Casimir bounds for spins 1 and 3/2 on an 8-site fragment of the triangular lattice

Sites 1…5 have spin s = 1; sites 6, 7, 8 have spin s = 3/2. H = Σ J Sᵢ·Sⱼ over 11 bonds:
J = 3 on 1–4, 2–5, 3–5
J = 2 on 4–6, 6–7, 6–8
J = 1 on 1–2, 2–3, 2–4, 4–5
J = −1 on 7–8
Bound E₀, the lowest of its 15,552 energies, by splitting H into solvable pieces.

Bounds are rounded outwards (lower ones down, upper ones up). Gaps, the slack and its shares come from the printed numbers.

If H is a sum of pieces, E₀ is at least the sum of their lowest eigenvalues. S(A) sums the spins on the sites A, so S(A)² = Σ s(s+1) + 2Σ Sᵢ·Sⱼ. Two such spins of sizes a and b, coupled to c (written a ⊗ b → c), have S(A)·S(B) = [c(c+1) − a(a+1) − b(b+1)]/2. Images are under (7 8).

Minimizing each bond, E₀ ≥ −4×1×(1 + 1) − 3×3×1×(1 + 1) − 2×1×(3/2 + 1) − 2×2×(3/2)×(3/2 + 1) − (3/2)×(3/2) = −48.25. That would need S₂·S(1,3,4,5) = −4×2 = −8, below its minimum −5.

A star is a site with some of its neighbours. A linear program shares the couplings among stars:
  S₄·S(1,2,6) ≥ −1×(7/2 + 1) = −4.5
  S₄·S(1,5,6) ≥ −1×(7/2 + 1) = −4.5
  S₁·S(2,4) ≥ −1×(2 + 1) = −3
  0.5 S₂·S(3,5) ≥ −0.5×1×(2 + 1) = −1.5
  0.5 S₃·S(2,5) ≥ −0.5×1×(2 + 1) = −1.5
  2.5 S₅·S(2,3) ≥ −2.5×1×(2 + 1) = −7.5
  2 S₆·S(7,8) ≥ −2×(3/2)×(3 + 1) = −12
  −S₇·S₈ ≥ −(3/2)×(3/2) = −2.25
Pairs in several pieces get their full J: 3×1 = 3 on 1–4; 2×0.5 = 1 on 2–3; 2.5 + 0.5 = 3 on 2–5, 3–5; 2×1 = 2 on 4–6. So E₀ ≥ −4.5 − 4.5 − 3 − 1.5 − 1.5 − 7.5 − 12 − 2.25 = −36.75. No weights do better: ⟨Sᵢ·Sⱼ⟩ = −1 on 1–2, 2–4, 4–5; −2 on 1–4; −1.5 on 2–3, 2–5, 3–5, 4–6; −3 on 6–7, 6–8; 2.25 on 7–8 obeys all such inequalities at this energy. But it makes S(2,3,5)² = 6 + 2×(−3×1.5) = −3, below its minimum 0.

Adding triangles:
  S₅·S(2,3,4) ≥ −1×(3 + 1) = −4
  2 S₆·S(4,7,8) ≥ −2×(3/2)×(4 + 1) = −15
  0.5 S(1,2,4)² ≥ 0
  0.5 S(2,3,5)² ≥ 0
  S₅·S(2,3) ≥ −1×(2 + 1) = −3
  2 S₁·S₄ ≥ −2×1×(1 + 1) = −4
  −S₇·S₈ ≥ −(3/2)×(3/2) = −2.25
Pairs in several pieces get their full J: 2 + 1 = 3 on 1–4; 3×1 = 3 on 2–5, 3–5. Subtract the squares' s(s+1) terms, 3×2 = 6. So E₀ ≥ −4 − 15 − 3 − 4 − 2.25 − 6 = −34.25. Bicliques such as S(1,5)·S(2,4) gain nothing.

S(A)², S(B)² and S(A)·S(B) commute, so mixed pieces are solvable too, bonded or not:
  S₅·S(2,3,4) ≥ −1×(3 + 1) = −4
  2 S₆·S(4,7,8) ≥ −2×(3/2)×(4 + 1) = −15
  S₂·S(1,4) + 1.5 S(1,4)² is least at 1 ⊗ 0 → 1: 0 + 1.5×0 = 0
  2 S₅·S(2,3) + 0.5 S(2,3)² is least at 1 ⊗ 2 → 1: 2×(−3) + 0.5×6 = −3
  −S₇·S₈ ≥ −(3/2)×(3/2) = −2.25
Pairs in several pieces get their full J: 2 + 1 = 3 on 2–5, 3–5. Subtract the squares' s(s+1) terms, 4×2 = 8. So E₀ ≥ −4 − 15 − 3 − 2.25 − 8 = −32.25.

Any state's mean energy bounds E₀ from above. A collinear state with 2, 3, 4, 7, 8 down frustrates 2–3, 2–4 and gives −2×4.5 − 4×3 − 2.25 − 2×1 + 2×1 = −23.25. In a coupled state Sᵢ acts as gᵢS(A) (projection theorem), with g = 1 at first. Joining A to B adds the energy K times the product S(A)·S(B), where K = Σ J gᵢgⱼ over the bonds between them:
  Align S(2,3) to 2: g = 1/2, inner bonds 1×1 = 1.
  Align S(7,8) to 3: g = 1/2, inner bonds −1×2.25 = −2.25.
  S(2,3) with S₅, 2 ⊗ 1 → 1: product (2 − 6 − 2)/2 = −3, K = 2×3×(1/2) = 3, energy −9; g scales by (6 − 3)/2 = 3/2 and −1/2.
  S(2,3,5) with S₄, 1 ⊗ 1 → 2: product (6 − 2 − 2)/2 = 1, K = 1×(3/4) + 1×(−1/2) = 0.25, energy 0.25; g scales by 1/2 and 1/2.
  S₁ with S(2,3,4,5), 1 ⊗ 2 → 1: product (2 − 2 − 6)/2 = −3, K = 1×(3/8) + 3×(1/2) = 1.875, energy −5.625; g scales by (2 − 3)/2 = −1/2 and 3/2.
  S(1…5) with S(7,8), 1 ⊗ 3 → 4: product (20 − 2 − 12)/2 = 3, K = 0, energy 0; g scales by (2 + 3)/20 = 1/4 and 3/4.
  S(1…5,7,8) with S₆, 4 ⊗ 3/2 → 5/2: product (8.75 − 20 − 3.75)/2 = −7.5, K = 2×(3/16) + 2×2×(3/8) = 1.875, energy −14.0625.
So E₀ ≤ 1 − 2.25 − 9 + 0.25 − 5.625 − 14.0625 = −29.6875, with S = 5/2.

method | certified E₀ | relative gap to −30.505
11 bonds | ≥ −48.250 | 58%
+ 34 stars | ≥ −36.750 | 20%
+ 4 triangles | ≥ −34.250 | 12%
+ 2 bicliques | ≥ −34.250 | 12%
5 pieces as above | ≥ −32.250 | 5.7%
SDP, ⟨O†O⟩ ≥ 0 for O linear in the spins (22 moments, <0.1 s) | ≥ −42.228 | 38%
SDP, O quadratic (296 moments, 0.1 s) | ≥ −30.640 | 0.44%
collinear | ≤ −23.250 | 24%
coupled | ≤ −29.687 | 2.7%
diagonalization (blocks ≤ 499, 0.2 s) | −30.506 to −30.505 | 0

Uncertified ⟨Sᵢ·Sⱼ⟩, averaged over images, in the ground state (coupled state in brackets): −0.98 (−1.13) on 1–2, −1.64 (−1.50) on 1–4, 0.98 (1.00) on 2–3, 0.75 (0.75) on 2–4, −1.48 (−1.50) on 2–5, −1.49 (−1.50) on 3–5, −0.64 (−0.50) on 4–5, −1.52 (−1.41) on 4–6, −2.88 (−2.81) on 6–7, 2.25 (2.25) on 7–8. The last split's slack, −30.505 + 32.25 = 1.745, divides among its pieces by how far their means in that state (from unrounded correlations) exceed their minima:
piece | mean | minimum | share with images
S₂·S(1,4) + 1.5 S(1,4)² | 0.856 | 0 | 49%
2 S₆·S(4,7,8) | −14.56 | −15 | 25%
S₅·S(2,3,4) | −3.60 | −4 | 23%
2 S₅·S(2,3) + 0.5 S(2,3)² | −2.947 | −3 | 3%
−S₇·S₈ | −2.25 | −2.25 | 0%

Diagonalization finds S = 5/2 for the ground state. It puts other total spins, led by 3/2, above −30.117, so at least 0.388 higher.